Raising a lower bound a few operators at a time: the valence electrons of ClO at 1.80 Å

ClO, with its nuclei 1.80 Å apart along z. We keep 13 electrons in 8 delocalized ROHF/cc-pVTZ orbitals of the doublet, named by their main parts, and freeze the other 12. Filled in the mean field: 1 = σ(Cl–O) + s(Cl) + s(O), 2 = s(Cl) − s(O), 3 = px(O) + px(Cl), 4 = σ(Cl–O) − s(Cl) − s(O), 5 = py(Cl), 6 = px(O) − px(Cl). Half filled: 7 = py(O). Empty: 8 = σ*(Cl–O).

Let a_p and b_p remove an up and a down electron from orbital p, and E_pq = a_p†a_q + b_p†b_q. Then H = Σ h_pq E_pq + ½ Σ (pq|rs) (E_pq E_rs − δ_qr E_ps) is defined by these rounded integrals, with h_pq = h_qp and (pq|rs) = (qp|rs) = (rs|pq). Any others are set to zero. That can drop small repulsion integrals, apart from their mean field, which we add to h. With that and the rounding, this H is only a model of the active space. Energies are in millihartree.
h11 = −6868, h22 = −5844, h33 = −5961, h44 = −5841, h55 = −5053, h66 = −5197, h77 = −6181, h88 = −5685, h12 = 243, h14 = −294, h18 = 322, h24 = −353, h28 = −365, h36 = −435, h48 = 464, h57 = −246
(11|11) = 672, (11|22) = 406, (11|33) = 615, (11|44) = 537, (11|55) = 339, (11|66) = 399, (11|77) = 688, (11|88) = 547, (22|22) = 496, (22|33) = 389, (22|44) = 433, (22|55) = 476, (22|66) = 462, (22|77) = 376, (22|88) = 450, (33|33) = 609, (33|44) = 490, (33|55) = 320, (33|66) = 398, (33|77) = 623, (33|88) = 494, (44|44) = 506, (44|55) = 376, (44|66) = 403, (44|77) = 524, (44|88) = 500, (55|55) = 518, (55|66) = 431, (55|77) = 295, (55|88) = 405, (66|66) = 465, (66|77) = 366, (66|88) = 424, (77|77) = 797, (77|88) = 522, (88|88) = 532
(12|12) = 99, (13|13) = 109, (14|14) = 98, (15|15) = 23, (16|16) = 35, (17|17) = 122, (18|18) = 80, (23|23) = 37, (24|24) = 96, (25|25) = 91, (26|26) = 87, (27|27) = 33, (28|28) = 65, (34|34) = 24, (36|36) = 131, (37|37) = 30, (38|38) = 22, (45|45) = 18, (46|46) = 20, (47|47) = 26, (48|48) = 158, (56|56) = 23, (57|57) = 25, (58|58) = 21, (68|68) = 21, (78|78) = 24
(11|12) = −110, (11|14) = 38, (11|18) = −78, (11|24) = 103, (11|28) = 45, (11|36) = 146, (11|48) = −153, (11|57) = 64, (22|12) = 50, (22|14) = 16, (22|24) = −33, (22|28) = 22, (22|36) = −44, (22|48) = 51, (22|57) = −23, (33|12) = −106, (33|18) = −62, (33|24) = 89, (33|28) = 31, (33|36) = 146, (33|48) = −133, (33|57) = 54, (44|12) = −43, (44|14) = 13, (44|18) = −24, (44|24) = 50, (44|36) = 61, (44|48) = −69, (44|57) = 25, (55|12) = 87, (55|14) = 41, (55|18) = 16, (55|24) = −52, (55|28) = 42, (55|36) = −76, (55|48) = 85, (55|57) = −43, (66|12) = 40, (66|14) = 22, (66|24) = −26, (66|28) = 30, (66|36) = −40, (66|48) = 35, (66|57) = −15, (77|12) = −158, (77|18) = −83, (77|24) = 120, (77|28) = 20, (77|36) = 180, (77|48) = −191, (77|57) = 87, (88|12) = −22, (88|14) = 50, (88|18) = −46, (88|24) = 36, (88|28) = 42, (88|36) = 47, (88|48) = −52, (88|57) = 21
(12|14) = 41, (12|18) = 29, (12|24) = −65, (12|28) = 23, (12|36) = −105, (12|48) = 113, (12|57) = −42, (13|16) = 40, (13|23) = −31, (13|26) = −49, (13|38) = −16, (13|68) = −19, (14|18) = −41, (14|24) = −13, (14|28) = 56, (14|36) = −23, (14|48) = 26, (15|17) = 25, (15|25) = 38, (15|27) = −18, (16|23) = −34, (16|26) = 14, (16|38) = −13, (16|46) = −12, (17|27) = −56, (17|47) = −19, (17|78) = −26, (18|24) = 14, (18|36) = −41, (18|48) = 43, (18|57) = −18, (23|26) = −24, (23|46) = 16, (24|28) = 24, (24|36) = 73, (24|48) = −87, (24|57) = 35, (25|27) = −18, (25|45) = −18, (25|47) = 12, (25|58) = 18, (26|46) = −17, (26|68) = 13, (27|47) = 13, (34|68) = −13, (36|48) = −117, (36|57) = 46, (37|67) = 16, (47|78) = −14, (48|57) = −49

E₀ is the lowest energy of this finite-basis H for 13 electrons with total spin 1/2. ⟨H⟩ is linear in the moments γ_pq = ⟨E_pq⟩ and Γ(pq|rs) = ⟨E_pq E_rs⟩ − δ_qr γ_ps, the spin-free one- and two-electron reduced density matrices (RDMs). As H is real, we can take the state to be real, with γ_pq = γ_qp and Γ(pq|rs) = Γ(rs|pq) = Γ(qp|sr). Minimizing ⟨H⟩ over all values of the moments that meet a chosen set of necessary conditions is a semidefinite program, and gives a lower bound (the variational 2-RDM method, or bootstrap).

Our operators are the excitations E_pq, the triplet excitations M_pq = √6 b_p†a_q, the singlet pairs S_pq = b_q a_p + b_p a_q, the triplet pairs T_pq = √6 a_q a_p, the hole pairs S† and T†, and c_p = √2 a_p and c†. The square roots only clear fractions. Averaging a state over all directions of its spin leaves γ and Γ unchanged, so we always do so, for trial states too. Then γ and Γ determine the averages of our operators' products. Normal ordering gives
⟨S_pq†S_rs⟩ = Γ(pr|qs) + Γ(ps|qr)
⟨T_pq†T_rs⟩ = Γ(pr|qs) − Γ(ps|qr)
For holes, add 2δ_pq w_rs + 2δ_rs w_pq − δ_ps w_rq − δ_rq w_ps to each Γ(pq|rs), where w = δ − γ.

The N-representability conditions that we impose are:
- Sum rules, two for the number of electrons and one for the total spin: Σ γ_pp = 13, Σ_r Γ(pq|rr) = 12γ_pq and Σ Γ(pq|qp) = −60.
- Box bounds: 0 ≤ γ_pp ≤ 2, 0 ≤ Γ(pp|qq) ≤ 4, and any other γ is within ±1 and Γ within ±2.
- ⟨A†A⟩ ≥ 0 for each single operator A above.
- The square O†O has ⟨O†O⟩ ≥ 0 for every real combination O of the operators in a chosen basis, so that their moment matrix ⟨A†B⟩ is positive semidefinite. It has a block for each type of operator, and the constant 1 counts as type E. Complete blocks give the P (S, T), Q (S†, T†) and G (E, M) conditions.

This H is small enough to diagonalize, so we do that first. To make a trial state, we take the main kets of the exact lowest state, and optimize and round their amplitudes. This trial state, which we don't normalize, gives an upper bound. In its kets, pq creates the singlet pair a_p†b_q† + a_q†b_p†, pp creates a_p†b_p†, and a lone p creates a_p†.
ψ = 200|11 22 33 44 55 66 7⟩ − 38|11 22 33 55 66 88 7⟩ − 23|11 22 33 44 66 77 5⟩ − 17|11 22 33 48 66 77 5⟩ − 11|11 22 33 55 66 78 4⟩ + 7|14 22 33 55 66 88 7⟩ − 6|22 33 44 55 66 88 7⟩ − 5|11 22 33 66 77 88 5⟩ − 5|11 33 44 55 66 88 7⟩ + 5|17 22 33 44 55 66 8⟩ − 4|11 22 33 44 55 88 7⟩ − 4|11 22 33 44 66 88 7⟩ − 3|11 22 44 55 66 88 7⟩ + 3|11 28 33 44 55 66 7⟩ + 3|18 22 33 44 55 66 7⟩ − 3|18 22 33 44 66 77 5⟩ − 2|11 28 33 44 66 77 5⟩
Its energy is U ≈ −42869.720, and its correlation energy, counted from its first ket, is 49. The orbitals hold 1.99, 2.00, 2.00, 1.91, 1.97, 2.00, 1.03 and 0.10 electrons. By the gap we mean U minus the lower bound, and by a gain or loss a rise or fall of the lower bound. We also solve with complete blocks beforehand, and use that bound and E₀ to judge our progress and decide when to stop.

We start from 193 operators, and add 9 by a quick search that, after each solve, takes the candidate with the highest estimated gain per operator. That gives this basis:
Complete blocks: E, M, S, T
Block S†: S11†, S12†, S22†, S33†, S36†, S44†, S66†, S77†, S88†
The bound is then −42904.1.

At each step we look for single operators or small groups that would rule out the current minimizer, and shortlist them, mainly by cheap estimates that use ψ. We try each candidate by solving again, and keep the one that raises the bound most per operator. Those that we show or work through are picked afterwards: the winner, and a sample that favours large gains and violations. Choices are made before rounding, and ties or very near ties are broken arbitrarily. Gains, losses and computed bounds follow from the rounded gaps, so a very small gain or loss shows as zero. Moments, matrix entries, weights and other diagnostics are each rounded from unrounded values, so they can disagree in the last digits, or show as zero when small. Numbers are computed in floating point unless they are called proved. Proved bounds are rounded outwards, and the windows between them come from the printed numbers, as do percentages. By the minimizer we mean the optimal moments, taken near their analytic centre if they aren't unique.

In tables, O combines the new operators, and perhaps some already in the basis, so that its square has a negative average at the minimizer.

Steps 1 to 3, showing only what we keep:
step | gap | add | O | ⟨O†O⟩ | in ψ | gain
1 | 34.4 | S55† | S55† + 0.9 S66† | −0.37 | 0.005 | 5.9
2 | 28.51 | S14† | S14† − 0.9 S77† | −0.22 | 0.005 | 2.90
3 | 25.61 | S48† | S48† − 0.9 S77† + 0.8 S12† | −0.12 | 0.030 | 2.11

The dual solution is a certificate: it writes ⟨H⟩ as the bound plus nonnegative terms, such as weighted squares. A term's slack is its value in ψ, so the slacks add up to the gap and show where the bound, or ψ, falls short. In a tight certificate, an operator's square can therefore have a large weight only if the operator nearly annihilates ψ. A certificate's split into squares isn't unique, so squares that we quote in different places can come from different splits. If a square averages to −v at the minimizer, forcing it up to zero should raise the bound by about kv²/2, where k is its stiffness. A new operator often gains more than that, since it allows other squares too. One extra solve gives the stiffness of every square: 1/k = gᵀ(∇²Φ)⁻¹g, where g is the gradient of that average with respect to the independent moments, and Φ = −μ Σ log det is the interior-point solver's barrier, summed over the blocks and scalar inequalities, at the central path's point with μ = gap/200.

Step 4. The gap is 23.50. We try 13 candidates, and show 6.
Slack in each block or other part of the certificate, leaving out any that rounds to zero: single operators 1.8, E 12.7, M 6.8, S† 2.2.
(a) The minimizer has γ77 = 1.49 (1.03 in ψ) and γ36 = −0.18 (0.00 in ψ; coefficient −870 in ⟨H⟩, counting every term with this moment). For A = T37† and B = T67†,
⟨A†A⟩ = 6 − 3γ33 − 3γ77 + Γ(33|77) − Γ(37|73) = 0
⟨A†B⟩ = −3γ36 + Γ(36|77) − Γ(37|76) = 0.19, ⟨B†B⟩ = 6 − 3γ66 − 3γ77 + Γ(66|77) − Γ(67|76) = 0
So O = A − B has ⟨O†O⟩ = −0.38, against 0.002 in ψ.
Adding T37† and T67† would give the enlarged matrix the lowest eigenvalue −0.19, whose eigenvector's square has stiffness 130, which suggests a gain of 2.3. They gain 1.95.
(b) The minimizer has Γ(11|36) = −0.38 (0.00 in ψ; coefficient 292 in ⟨H⟩) and Γ(11|66) = 3.41 (3.99 in ψ). For A = S13† and B = S16†,
⟨A†A⟩ = 2 − γ11 − γ33 + Γ(11|33) + Γ(13|31) = 0
⟨A†B⟩ = −γ36 + Γ(11|36) + Γ(13|61) = −0.021, ⟨B†B⟩ = 2 − γ11 − γ66 + Γ(11|66) + Γ(16|61) = 0
So O = A + B has ⟨O†O⟩ = −0.042, against 0 in ψ.
Adding S13† and S16† would give eigenvalue −0.021 and stiffness 3000, so we expect 0.66. They gain 0.91, though neither helps alone.
(c) The minimizer has γ77 = 1.49 (1.03 in ψ). For A = S24† and B = S77†,
⟨A†A⟩ = 2 − γ22 − γ44 + Γ(22|44) + Γ(24|42) = 0
⟨A†B⟩ = 2Γ(27|47) = −0.08, ⟨B†B⟩ = 4 − 4γ77 + 2Γ(77|77) = 0.02
So O = A + 0.9B has ⟨O†O⟩ = −0.13, against 0 in ψ.
Adding S24† would give eigenvalue −0.089 and stiffness 210, so we expect 0.83. It gains 2.19.
Gains from other candidates: S35†, S37† and S67† → 3.12; S57† → 0.81; T24†, T36† and T57† → 0.41.
We keep S24†. Since S24† puts an electron into the nearly full s(Cl) − s(O), it nearly annihilates ψ, and its square averages to about 0 there. The new certificate has S24† in the square of S24† − 0.82 S12† − 0.5 S22† − 0.42 S48† + …, with weight 58, and its cross terms with S24† supply −48 of the coefficient −174 of Γ(24|48) in ⟨H⟩.

Step 5. The gap is 21.31. We try 12 candidates, and show 8.
Terms with most slack, taking at most one from each block: the square of E55 + 0.96 E48 + 0.75 E66 − 4.6 + … with weight 144 has 5; the square of M18 + 0.58 M11 + 0.38 M48 − 0.3 M22 + … with weight 38 has 3.6.
(a) The minimizer has γ77 = 1.50 (1.03 in ψ). For A = S28†, B = S77† and C = S44†,
⟨A†A⟩ = 2 − γ22 − γ88 + Γ(22|88) + Γ(28|82) = 0.003
⟨A†B⟩ = 2Γ(27|87) = 0.012, ⟨B†B⟩ = 4 − 4γ77 + 2Γ(77|77) = 0.018
⟨A†C⟩ = 2Γ(24|84) = −0.007, ⟨B†C⟩ = 2Γ(47|47) = 0.047, ⟨C†C⟩ = 4 − 4γ44 + 2Γ(44|44) = 0.14
So O = A − B + 0.3C has ⟨O†O⟩ = −0.023, against 0.019 in ψ.
Adding S28† would give eigenvalue −0.020 and stiffness 1100, so we expect 0.22. It gains 0.95.
(b) The minimizer has γ77 = 1.50 (1.03 in ψ) and Γ(36|77) = −0.37 (0.00 in ψ; coefficient 360 in ⟨H⟩). For A = S37† and B = S67†,
⟨A†A⟩ = 2 − γ33 − γ77 + Γ(33|77) + Γ(37|73) = 0
⟨A†B⟩ = −γ36 + Γ(36|77) + Γ(37|76) = −0.16, ⟨B†B⟩ = 2 − γ66 − γ77 + Γ(66|77) + Γ(67|76) = 0
So O = A + B has ⟨O†O⟩ = −0.32, against 0.001 in ψ.
Adding S37† and S67† would give eigenvalue −0.16 and stiffness 250, so we expect 3.2. They gain 2.86, though neither helps alone.
Gains from other candidates: S13† and S16† → 0.97; S13† and S34† → 1.05; S18† → 1.06; S57† → 0.63; T18† and T48† → 2.33; T37† and T67† → 1.99.
We keep S37† and S67†. Since S67† puts an electron into the nearly full px(O) − px(Cl), it nearly annihilates ψ, and its square averages to only 0.0004 there. The new certificate has S67† in the square of S37† + 0.51 S67†, with weight 33.

Step 6. The gap is 18.45. We try 12 candidates, and show 9.
(a) The minimizer has γ88 = 0.17 (0.10 in ψ). For A = T18† and B = T48†,
⟨A†A⟩ = 6 − 3γ11 − 3γ88 + Γ(11|88) − Γ(18|81) = 0
⟨A†B⟩ = −3γ14 + Γ(14|88) − Γ(18|84) = −0.056, ⟨B†B⟩ = 6 − 3γ44 − 3γ88 + Γ(44|88) − Γ(48|84) = 0
So O = A + B has ⟨O†O⟩ = −0.11, against 0.018 in ψ.
Adding T18† and T48† would give eigenvalue −0.056 and stiffness 790, so we expect 1.2. They gain 1.89.
(b) The minimizer has Γ(47|74) = −1.35 (−0.97 in ψ; coefficient 26 in ⟨H⟩) and γ77 = 1.39 (1.03 in ψ). For A = S47† and B = S58†,
⟨A†A⟩ = 2 − γ44 − γ77 + Γ(44|77) + Γ(47|74) = 0
⟨A†B⟩ = Γ(45|78) + Γ(48|75) = −0.051, ⟨B†B⟩ = 2 − γ55 − γ88 + Γ(55|88) + Γ(58|85) = 0.04
So O = A + 0.7B has ⟨O†O⟩ = −0.052, against 0.017 in ψ.
Adding S47† and S58† would give eigenvalue −0.036 and stiffness 930, so we expect 0.60. They gain 0.99, though neither helps alone.
(c) The minimizer has γ77 = 1.39 (1.03 in ψ) and γ36 = −0.17 (0.00 in ψ; coefficient −870 in ⟨H⟩). For A = T67†, B = T35† and C = T56†,
⟨A†A⟩ = 6 − 3γ66 − 3γ77 + Γ(66|77) − Γ(67|76) = 0
⟨A†B⟩ = Γ(36|57) − Γ(37|56) = −0.09, ⟨B†B⟩ = 6 − 3γ33 − 3γ55 + Γ(33|55) − Γ(35|53) = 0
⟨A†C⟩ = 3γ57 + Γ(56|67) − Γ(57|66) = −0.04, ⟨B†C⟩ = 3γ36 + Γ(35|56) − Γ(36|55) = −0.02, ⟨C†C⟩ = 6 − 3γ55 − 3γ66 + Γ(55|66) − Γ(56|65) = 0.01
So O = A + 0.9B + 0.5C has ⟨O†O⟩ = −0.22, against 0.001 in ψ.
Adding T35†, T56† and T67† would give eigenvalue −0.11 and stiffness 76, so we expect 0.46. They gain 0.52.
Gains from other candidates: S13† and S34† → 0.76; S18† → 0.92; S28† → 0.76; S35† → 0.06; S56† → 0.16; S57† → 0.61.
We keep T18† and T48†.

Step 7. The gap is 16.56. We try 16 candidates, and show 8.
Slack by part: single operators 1.0, E 9.7, M 3.3, S† 2.0, T† 0.6.
(a) The minimizer has γ77 = 1.39 (1.03 in ψ) and γ36 = −0.17 (0.00 in ψ; coefficient −870 in ⟨H⟩). For A = T67†, B = T35† and C = T56†,
⟨A†A⟩ = 6 − 3γ66 − 3γ77 + Γ(66|77) − Γ(67|76) = 0
⟨A†B⟩ = Γ(36|57) − Γ(37|56) = −0.08, ⟨B†B⟩ = 6 − 3γ33 − 3γ55 + Γ(33|55) − Γ(35|53) = 0
⟨A†C⟩ = 3γ57 + Γ(56|67) − Γ(57|66) = −0.05, ⟨B†C⟩ = 3γ36 + Γ(35|56) − Γ(36|55) = −0.01, ⟨C†C⟩ = 6 − 3γ55 − 3γ66 + Γ(55|66) − Γ(56|65) = 0
So O = A + 0.9B + 0.6C has ⟨O†O⟩ = −0.21, against 0.001 in ψ.
Adding T35†, T56† and T67† would give eigenvalue −0.10 and stiffness 82, so we expect 0.41. They gain 0.40, though none of them helps alone.
(b) The minimizer has γ77 = 1.393 (1.03 in ψ), γ55 = 1.95, γ57 = 0.102, Γ(55|77) = 2.71, Γ(57|75) = −1.33, Γ(57|77) = 0.064 and Γ(77|77) = 0.791. For O = S77† + 0.8 S57†,
⟨O†O⟩ = [4 − 4γ77 + 2Γ(77|77)] + 0.64[2 − γ55 − γ77 + Γ(55|77) + Γ(57|75)] + 1.6[2Γ(57|77) − 2γ57] = 0.010 + 0.024 − 0.122 = −0.088, against 0.0002 in ψ.
Adding S57† would give eigenvalue −0.064 and stiffness 130, so we expect 0.27. It gains 0.60.
Gains from other candidates: S28† → 0.57; S56† → 0.08; T28† → 0.15; T35†, T37† and T67† → 0.28; T35† and T67† → 0.27; T57† → 0.01.
We keep S57†, which puts a singlet pair into py(Cl) and py(O).

Step 8. The gap is 15.96. We try 16 candidates, and show 10.
Terms with most slack: the square of E48 + 0.96 E55 + 0.84 E66 − 5.53 + … with weight 168 has 3.5; the square of M18 + 0.26 M48 − 0.11 M22 + 0.11 M77 + … with weight 84 has 1.7.
The minimizer has Γ(47|74) = −1.36 (−0.97 in ψ; coefficient 26 in ⟨H⟩) and γ77 = 1.41 (1.03 in ψ). For A = S47† and B = S58†,
⟨A†A⟩ = 2 − γ44 − γ77 + Γ(44|77) + Γ(47|74) = 0
⟨A†B⟩ = Γ(45|78) + Γ(48|75) = −0.043, ⟨B†B⟩ = 2 − γ55 − γ88 + Γ(55|88) + Γ(58|85) = 0.03
So O = A + 0.7B has ⟨O†O⟩ = −0.046, against 0.017 in ψ.
Adding S47† and S58† would give eigenvalue −0.031 and stiffness 1200, so we expect 0.58. They gain 0.91, though neither helps alone.
Other candidates:
add | lowest eigenvector of the enlarged matrix | eigenvalue −v | eigenvector's square in ψ | k | kv²/2 | gain
S17†, S47†, S58† | 0.7 S47† + 0.5 S58† + 0.5 S17† | −0.042 | 0.011 | 1000 | 0.88 | 1.48
S17†, S47†, S78† | 0.8 S47† + 0.5 S17† − 0.2 S78† | −0.050 | 0.050 | 620 | 0.78 | 0.98
S18† | 0.8 S18† − 0.3 S11† + 0.3 S22† + 0.3 S12† + … | −0.0053 | 0.0043 | 3100 | 0.04 | 0.50
S28† | 0.7 S28† + 0.5 S44† − 0.3 S77† − 0.3 S66† + … | −0.012 | 0.0031 | 1800 | 0.13 | 0.51
S47†, S78† | S47† − 0.2 S78† | −0.032 | 0.052 | 850 | 0.44 | 0.39
T12† | 0.7 T48† + 0.7 T12† + 0.2 T18† | −0.012 | 0.0057 | 710 | 0.05 | 0.10
T24† | 0.7 T24† + 0.5 T48† − 0.5 T18† | −0.0048 | 0.00059 | 1300 | 0.01 | 0.06
T35†, T37†, T67† | 0.7 T35† + 0.6 T67† + 0.4 T37† | −0.11 | <0.001 | 60 | 0.36 | 0.50
T35†, T67† | 0.7 T35† + 0.7 T67† | −0.10 | 0.001 | 84 | 0.42 | 0.49
We keep S28†, which puts a singlet pair into s(Cl) − s(O) and σ*(Cl–O).

Step 9. The gap is 15.45. We try 15 candidates, and show 9.
(a) The minimizer has γ88 = 0.15 (0.10 in ψ) and Γ(18|81) = −0.14 (−0.09 in ψ; coefficient 80 in ⟨H⟩). For A = S18†, B = S28† and C = S11†,
⟨A†A⟩ = 2 − γ11 − γ88 + Γ(11|88) + Γ(18|81) = 0
⟨A†B⟩ = −γ12 + Γ(12|88) + Γ(18|82) = −0.0027, ⟨B†B⟩ = 2 − γ22 − γ88 + Γ(22|88) + Γ(28|82) = 0.004
⟨A†C⟩ = −2γ18 + 2Γ(11|18) = 0.0056, ⟨B†C⟩ = 2Γ(12|18) = 0.002, ⟨C†C⟩ = 4 − 4γ11 + 2Γ(11|11) = 0.013
So O = A + 0.5B − 0.4C has ⟨O†O⟩ = −0.0049, against 0.0015 in ψ.
Adding S18† would give eigenvalue −0.0055 and stiffness 4700, so we expect 0.07. It gains 0.60.
(b) The minimizer has γ77 = 1.40 (1.03 in ψ) and Γ(33|55) = 3.60 (3.94 in ψ). For A = T35† and B = T67†,
⟨A†A⟩ = 6 − 3γ33 − 3γ55 + Γ(33|55) − Γ(35|53) = 0.01
⟨A†B⟩ = Γ(36|57) − Γ(37|56) = −0.10, ⟨B†B⟩ = 6 − 3γ66 − 3γ77 + Γ(66|77) − Γ(67|76) = 0
So O = A + B has ⟨O†O⟩ = −0.19, against 0.001 in ψ.
Adding T35† and T67† would give eigenvalue −0.10 and stiffness 87, so we expect 0.44. They gain 0.45, though neither helps alone.
(c) The minimizer has γ77 = 1.40 (1.03 in ψ) and Γ(36|77) = −0.35 (0.00 in ψ; coefficient 360 in ⟨H⟩). For A = S35†, B = S37† and C = S67†,
⟨A†A⟩ = 2 − γ33 − γ55 + Γ(33|55) + Γ(35|53) = 0.005
⟨A†B⟩ = −γ57 + Γ(33|57) + Γ(35|73) = 0.009, ⟨B†B⟩ = 2 − γ33 − γ77 + Γ(33|77) + Γ(37|73) = 0.002
⟨A†C⟩ = Γ(36|57) + Γ(37|56) = 0.012, ⟨B†C⟩ = −γ36 + Γ(36|77) + Γ(37|76) = −0.005, ⟨C†C⟩ = 2 − γ66 − γ77 + Γ(66|77) + Γ(67|76) = 0.012
So O = A − 0.9B − 0.7C has ⟨O†O⟩ = −0.027, against 0.0004 in ψ.
Adding S35† would give eigenvalue −0.011 and stiffness 90, so we expect 0.01. It gains 0.01.
Gains from other candidates: S17†, S47† and S58† → 1.53; S47† and S58† → 0.94; T12† → 0.27; T35†, T37† and T67† → 0.45; T36† → 0.02; T57† → 0.05.
We keep S18†.

Step 10. The gap is 14.85. We try 14 candidates, and show 8.
(a) The minimizer has γ77 = 1.39 (1.03 in ψ) and Γ(36|77) = −0.35 (0.00 in ψ; coefficient 360 in ⟨H⟩). For A = S35†, B = S37† and C = S67†,
⟨A†A⟩ = 2 − γ33 − γ55 + Γ(33|55) + Γ(35|53) = 0.006
⟨A†B⟩ = −γ57 + Γ(33|57) + Γ(35|73) = 0.013, ⟨B†B⟩ = 2 − γ33 − γ77 + Γ(33|77) + Γ(37|73) = 0.002
⟨A†C⟩ = Γ(36|57) + Γ(37|56) = 0.015, ⟨B†C⟩ = −γ36 + Γ(36|77) + Γ(37|76) = −0.005, ⟨C†C⟩ = 2 − γ66 − γ77 + Γ(66|77) + Γ(67|76) = 0.010
So O = A − 0.9B − 0.7C has ⟨O†O⟩ = −0.038, against 0.0004 in ψ.
Adding S35† would give eigenvalue −0.016 and stiffness 92, so we expect 0.01. It gains 0.02.
(b) The minimizer has γ77 = 1.39 (1.03 in ψ) and Γ(47|74) = −1.35 (−0.97 in ψ; coefficient 26 in ⟨H⟩). For A = S47†, B = S58† and C = S17†,
⟨A†A⟩ = 2 − γ44 − γ77 + Γ(44|77) + Γ(47|74) = 0
⟨A†B⟩ = Γ(45|78) + Γ(48|75) = −0.041, ⟨B†B⟩ = 2 − γ55 − γ88 + Γ(55|88) + Γ(58|85) = 0.03
⟨A†C⟩ = −γ14 + Γ(14|77) + Γ(17|74) = −0.013, ⟨B†C⟩ = Γ(15|78) + Γ(18|75) = −0.02, ⟨C†C⟩ = 2 − γ11 − γ77 + Γ(11|77) + Γ(17|71) = 0
So O = A + 0.8B + 0.7C has ⟨O†O⟩ = −0.087, against 0.022 in ψ.
Adding S17†, S47† and S58† would give eigenvalue −0.041 and stiffness 1100, so we expect 0.92. They gain 1.56, though none of them helps alone.
Gains from other candidates: S47† and S58† → 0.96; S56† → 0.06; T12† → 0.28; T24† → 0.10; T35†, T37† and T67† → 0.48; T35† and T67† → 0.48.
We keep S17†, S47† and S58†.

Step 11. The gap is 13.29. We try 31 candidates, and show 12.
(a) The minimizer has γ88 = 0.14 (0.10 in ψ). For A = T12† and B = T48†,
⟨A†A⟩ = 6 − 3γ11 − 3γ22 + Γ(11|22) − Γ(12|21) = 0.001
⟨A†B⟩ = Γ(14|28) − Γ(18|24) = −0.020, ⟨B†B⟩ = 6 − 3γ44 − 3γ88 + Γ(44|88) − Γ(48|84) = 0
So O = A + B has ⟨O†O⟩ = −0.039, against 0.0084 in ψ.
Adding T12† would give eigenvalue −0.020 and stiffness 820, so we expect 0.16. It gains 0.29.
(b) The minimizer has γ77 = 1.41 (1.03 in ψ) and Γ(55|66) = 3.48 (3.94 in ψ). For A = T37† and B = T56†,
⟨A†A⟩ = 6 − 3γ33 − 3γ77 + Γ(33|77) − Γ(37|73) = 0
⟨A†B⟩ = Γ(35|76) − Γ(36|75) = −0.09, ⟨B†B⟩ = 6 − 3γ55 − 3γ66 + Γ(55|66) − Γ(56|65) = 0
So O = A + B has ⟨O†O⟩ = −0.18, against 0.001 in ψ.
Adding T37† and T56† would give eigenvalue −0.088 and stiffness 100, so we expect 0.39. They gain 0.38, though neither helps alone.
(c) The minimizer has Γ(22|66) = 3.54 (3.99 in ψ) and Γ(23|62) = 0.18 (0.00 in ψ; coefficient −48 in ⟨H⟩). For A = S23† and B = S26†,
⟨A†A⟩ = 2 − γ22 − γ33 + Γ(22|33) + Γ(23|32) = 0
⟨A†B⟩ = −γ36 + Γ(22|36) + Γ(23|62) = 0.007, ⟨B†B⟩ = 2 − γ22 − γ66 + Γ(22|66) + Γ(26|62) = 0
So O = A − B has ⟨O†O⟩ = −0.014, against 0 in ψ.
Adding S23† and S26† would give eigenvalue −0.0072 and stiffness 4800, so we expect 0.12. They gain 0.20, though neither helps alone.
Gains from other candidates: S13†, S16† and S68† → 0.68; S13† and S23† → 0.19; S25† → 0.05; S27† → 0.13; S78† → 0.13; T15†, T25† and T47† → 0.13; T17†, T25† and T47† → 0.10; T28† → 0.05; T37†, T56† and T67† → 0.38.
We keep T12†.

Step 12. The gap is 13.00. We try 36 candidates, and show 12.
(a) The minimizer has Γ(11|36) = −0.37 (0.00 in ψ; coefficient 292 in ⟨H⟩) and Γ(11|33) = 3.64 (3.99 in ψ). For A = S13†, B = S16† and C = S68†,
⟨A†A⟩ = 2 − γ11 − γ33 + Γ(11|33) + Γ(13|31) = 0
⟨A†B⟩ = −γ36 + Γ(11|36) + Γ(13|61) = −0.009, ⟨B†B⟩ = 2 − γ11 − γ66 + Γ(11|66) + Γ(16|61) = 0
⟨A†C⟩ = Γ(16|38) + Γ(18|36) = 0.038, ⟨B†C⟩ = −γ18 + Γ(16|68) + Γ(18|66) = 0.01, ⟨C†C⟩ = 2 − γ66 − γ88 + Γ(66|88) + Γ(68|86) = 0.21
So O = A + 0.8B − 0.2C has ⟨O†O⟩ = −0.024, against 0 in ψ.
Adding S13†, S16† and S68† would give eigenvalue −0.015 and stiffness 2600, so we expect 0.29. They gain 0.68, though none of them helps alone.
(b) The minimizer has γ77 = 1.41 (1.03 in ψ). For A = T25† and B = T47†,
⟨A†A⟩ = 6 − 3γ22 − 3γ55 + Γ(22|55) − Γ(25|52) = 0.0060
⟨A†B⟩ = Γ(24|57) − Γ(27|54) = −0.034, ⟨B†B⟩ = 6 − 3γ44 − 3γ77 + Γ(44|77) − Γ(47|74) = 0.092
So O = A + 0.3B has ⟨O†O⟩ = −0.0061, against 0.0095 in ψ.
Adding T25† and T47† would give eigenvalue −0.0059 and stiffness 810, so we expect 0.01. They gain 0.03, though neither helps alone.
Gains from other candidates: S13† and S16† → 0.41; S45† → 0.06; S56† → 0.02; S78† → 0.16; T13†, T16† and T34† → 0.21; T15† and T47† → 0.03; T24† → 0.14; T34†, T46† and T68† → 0.08; T37† and T56† → 0.39; T37†, T56† and T67† → 0.39.
We keep S13†, S16† and S68†. The new certificate has S13† in the square of S13† + 0.63 S16† − 0.12 S68†, with weight 59, and its cross terms with S13† supply 74 of the coefficient 292 of Γ(11|36) in ⟨H⟩.

Step 13. The gap is 12.32. We try 29 candidates, and show 9.
Slack by part: single operators 0.4, E 6.8, M 2.3, S† 2.2, T† 0.6.
(a) The minimizer has Γ(22|33) = 3.69 (4.00 in ψ) and Γ(11|33) = 3.68 (3.99 in ψ). For A = S23† and B = S13†,
⟨A†A⟩ = 2 − γ22 − γ33 + Γ(22|33) + Γ(23|32) = 0.000
⟨A†B⟩ = −γ12 + Γ(12|33) + Γ(13|32) = 0.0069, ⟨B†B⟩ = 2 − γ11 − γ33 + Γ(11|33) + Γ(13|31) = 0.003
So O = A − 0.8B has ⟨O†O⟩ = −0.0091, against 0 in ψ.
Adding S23† would give eigenvalue −0.010 and stiffness 4400, so we expect 0.22. It gains 0.35.
(b) The minimizer has γ77 = 1.37 (1.03 in ψ) and Γ(55|66) = 3.52 (3.94 in ψ). For A = T37† and B = T56†,
⟨A†A⟩ = 6 − 3γ33 − 3γ77 + Γ(33|77) − Γ(37|73) = 0
⟨A†B⟩ = Γ(35|76) − Γ(36|75) = −0.09, ⟨B†B⟩ = 6 − 3γ55 − 3γ66 + Γ(55|66) − Γ(56|65) = 0
So O = A + B has ⟨O†O⟩ = −0.18, against 0.001 in ψ.
Adding T37† and T56† would give eigenvalue −0.087 and stiffness 100, so we expect 0.38. They gain 0.35, though neither helps alone.
Gains from other candidates: S26† → 0.21; S34† → 0.14; S35† → 0.10; S56† → 0.01; T17† and T45† → 0.13; T37†, T56† and T67† → 0.40; T56† and T67† → 0.25.
We keep S23†, which puts a singlet pair into s(Cl) − s(O) and px(O) + px(Cl). The new certificate has S23† in the square of S13† + 0.55 S16† − 0.38 S23† − 0.12 S68†, with weight 74, and its cross terms with S23† supply −57 of the coefficient −212 of Γ(12|33) in ⟨H⟩.

Step 14. The gap is 11.97. We try 28 candidates, and show 8.
(a) The minimizer has Γ(44|66) = 3.43 (3.82 in ψ) and Γ(11|33) = 3.70 (3.99 in ψ). For A = S46† and B = S13†,
⟨A†A⟩ = 2 − γ44 − γ66 + Γ(44|66) + Γ(46|64) = 0
⟨A†B⟩ = Γ(14|36) + Γ(16|34) = 0.0060, ⟨B†B⟩ = 2 − γ11 − γ33 + Γ(11|33) + Γ(13|31) = 0.002
So O = A − 0.8B has ⟨O†O⟩ = −0.0083, against 0 in ψ.
Adding S46† would give eigenvalue −0.0080 and stiffness 830, so we expect 0.03. It gains 0.04.
(b) The minimizer has γ77 = 1.36 (1.03 in ψ) and Γ(55|66) = 3.53 (3.94 in ψ). For A = T37† and B = T56†,
⟨A†A⟩ = 6 − 3γ33 − 3γ77 + Γ(33|77) − Γ(37|73) = 0
⟨A†B⟩ = Γ(35|76) − Γ(36|75) = −0.09, ⟨B†B⟩ = 6 − 3γ55 − 3γ66 + Γ(55|66) − Γ(56|65) = 0.00
So O = A + B has ⟨O†O⟩ = −0.18, against 0.001 in ψ.
Adding T37† and T56† would give eigenvalue −0.085 and stiffness 100, so we expect 0.36. They gain 0.36, though neither helps alone.
(c) The minimizer has γ77 = 1.36 (1.03 in ψ). For A = T48† and B = T57†,
⟨A†A⟩ = 6 − 3γ44 − 3γ88 + Γ(44|88) − Γ(48|84) = 0.000
⟨A†B⟩ = Γ(45|87) − Γ(47|85) = −0.0047, ⟨B†B⟩ = 6 − 3γ55 − 3γ77 + Γ(55|77) − Γ(57|75) = 0
So O = A + B has ⟨O†O⟩ = −0.0094, against 0.010 in ψ.
Adding T57† would give eigenvalue −0.0066 and stiffness 430, so we expect 0.01. It gains 0.03.
Gains from other candidates: S25† → 0.09; S26† → 0.26; S35† → 0.13; S56† → 0.01; S78† → 0.31.
We keep S78†, which puts a singlet pair into py(O) and σ*(Cl–O). To see why S17† and S78† go together, note that S17†|17 22 33 44 55 66 8⟩ = 2 S78†|11 22 33 44 55 66 7⟩ and S17†|18 22 33 44 55 66 7⟩ = −S78†|11 22 33 44 55 66 7⟩. In ψ, |17 22 33 44 55 66 8⟩, |18 22 33 44 55 66 7⟩ and |11 22 33 44 55 66 7⟩ have amplitudes 5, 3 and 200, so they cancel in S17† − 0.035 S78†. Its square averages to 0.0017 in ψ, against 0.0031 for S17† alone. The new certificate has S78† in the square of S17† + 0.08 S58† − 0.07 S78† + …, with weight 104, and its cross terms with S78† supply −15 of the coefficient −52 of Γ(17|78) in ⟨H⟩.

Step 15. The gap is 11.66. We try 34 candidates, and show 12.
(a) The minimizer has Γ(22|66) = 3.57 (3.99 in ψ) and Γ(11|33) = 3.68 (3.99 in ψ). For A = S26†, B = S13† and C = S68†,
⟨A†A⟩ = 2 − γ22 − γ66 + Γ(22|66) + Γ(26|62) = 0
⟨A†B⟩ = Γ(12|36) + Γ(16|32) = 0.005, ⟨B†B⟩ = 2 − γ11 − γ33 + Γ(11|33) + Γ(13|31) = 0.002
⟨A†C⟩ = −γ28 + Γ(26|68) + Γ(28|66) = −0.021, ⟨B†C⟩ = Γ(16|38) + Γ(18|36) = 0.021, ⟨C†C⟩ = 2 − γ66 − γ88 + Γ(66|88) + Γ(68|86) = 0.19
So O = A − 0.8B + 0.2C has ⟨O†O⟩ = −0.014, against 0 in ψ.
Adding S26† would give eigenvalue −0.0091 and stiffness 3000, so we expect 0.12. It gains 0.28.
(b) The minimizer has γ77 = 1.37 (1.03 in ψ) and γ36 = −0.17 (0.00 in ψ; coefficient −870 in ⟨H⟩). For A = T67†, B = T56† and C = T35†,
⟨A†A⟩ = 6 − 3γ66 − 3γ77 + Γ(66|77) − Γ(67|76) = 0.00
⟨A†B⟩ = 3γ57 + Γ(56|67) − Γ(57|66) = −0.05, ⟨B†B⟩ = 6 − 3γ55 − 3γ66 + Γ(55|66) − Γ(56|65) = 0
⟨A†C⟩ = Γ(36|57) − Γ(37|56) = −0.07, ⟨B†C⟩ = 3γ36 + Γ(35|56) − Γ(36|55) = −0.01, ⟨C†C⟩ = 6 − 3γ33 − 3γ55 + Γ(33|55) − Γ(35|53) = 0.02
So O = A + 0.8B + 0.7C has ⟨O†O⟩ = −0.18, against 0.001 in ψ.
Adding T35†, T56† and T67† would give eigenvalue −0.084 and stiffness 97, so we expect 0.34. They gain 0.35, though none of them helps alone.
(c) The minimizer has γ77 = 1.37 (1.03 in ψ) and Γ(27|72) = −1.37 (−1.03 in ψ; coefficient 33 in ⟨H⟩). For A = S27† and B = S17†,
⟨A†A⟩ = 2 − γ22 − γ77 + Γ(22|77) + Γ(27|72) = 0
⟨A†B⟩ = −γ12 + Γ(12|77) + Γ(17|72) = 0.0057, ⟨B†B⟩ = 2 − γ11 − γ77 + Γ(11|77) + Γ(17|71) = 0.004
So O = A − 0.7B has ⟨O†O⟩ = −0.0060, against 0.0030 in ψ.
Adding S27† would give eigenvalue −0.0059 and stiffness 1200, so we expect 0.02. It gains 0.11.
Gains from other candidates: S35† → 0.03; S56† → 0.01; T17†, T45† and T47† → 0.17; T24† → 0.21; T26† and T34† → 0.02; T36† → 0.07; T37† and T56† → 0.25; T37†, T56† and T67† → 0.31; T45†, T47† and T58† → 0.14.
We keep S26†, which puts a singlet pair into s(Cl) − s(O) and px(O) − px(Cl).

Step 16. The gap is 11.38. We try 33 candidates, and show 6.
Terms with most slack: the square of E48 + 0.96 E55 + 0.82 E66 − 5.47 + … with weight 173 has 2.5; the square of S11† − 0.73 S12† + 0.65 S22† + 0.59 S77† + … with weight 60 has 1.4.
Gains from some candidates: S35† and S56† → 0.13; S45† → 0.11; T24† → 0.22; T37† and T56† → 0.21; T37†, T56† and T67† → 0.28; T45† and T58† → 0.01.
A larger group can help where its members can't. So when progress is slow, we may also add many of a block's operators at once, and repeatedly drop those that the certificate needs least. Of the groups along the way that are small enough for one step (never over 14) and keep over 15% of the gain that the pruning starts with, we take the one that gains most per operator. Blocks that are hardly violated or lack fewer than four operators are left out. A dash means that the operators added gain too little to be worth pruning, or that pruning left no such group.
block | lowest eigenvalue if complete | missing operators | gain from all | group left by pruning | its gain | per operator
S† | −0.029 | 9 | 1.58 | S15†, S25†, S27†, S34†, S38†, S45†, S46† | 1.46 | 0.21
T† | −0.12 | 25 | 2.97 | T13†, T16†, T17†, T23†, T24†, T34†, T38†, T45†, T46†, T78† | 1.06 | 0.11
We keep T24†.

At steps 8 and 11 we also tried adding many operators at once and pruning them, but got no better small group. With 22 operators added, the bound is −42880.88 and the gap is 11.16. We stop here to keep the program small.

To judge what completing one block would gain, we can add up kv²/2 over the negative eigenvectors that it would have at the last minimizer:
block | lowest eigenvalue | Σ kv²/2 | gain
S† | −0.034 | 0.44 | 1.54
T† | −0.12 | 1.2 | 2.75
Completing every block, which gives all of P, Q and G, would leave a gap of 5.55. Adding the T1 and T2 conditions as well, ⟨O†O + OO†⟩ ≥ 0 for every cubic O, would leave 1.458.

The sum-of-squares certificate for the conditions that we chose, rounded to rational numbers and verified in exact arithmetic, proves E₀ ≥ −42880.89. These are some of its main squares:
weight | operator | slack
223 | E48 + 0.8 E55 − 0.71 E24 − 4.32 + … | 1.9
125 | S28† + 0.4 S14† + 0.32 S11† + 0.31 S44† + … | 0.03
98 | M18 + 0.29 M12 − 0.25 M11 + 0.23 M21 + … | 0.4
63 | S22† − 0.64 S14† + 0.52 S11† + 0.38 S44† + … | 0.5
32 | E78 − 0.7 E25 − 0.65 E54 − 0.4 E15 + … | 1.2
19 | M48 + 0.73 M22 + 0.39 M11 + 0.3 M88 + … | 0.4

With the trial state, we have proved −42880.89 ≤ E₀ ≤ −42869.71, a window of 11.18, or 23% of ψ's correlation energy. Our earlier diagonalization gave E₀ ≈ −42870.49, so the lower bound is off by 10.40 and the upper by 0.78.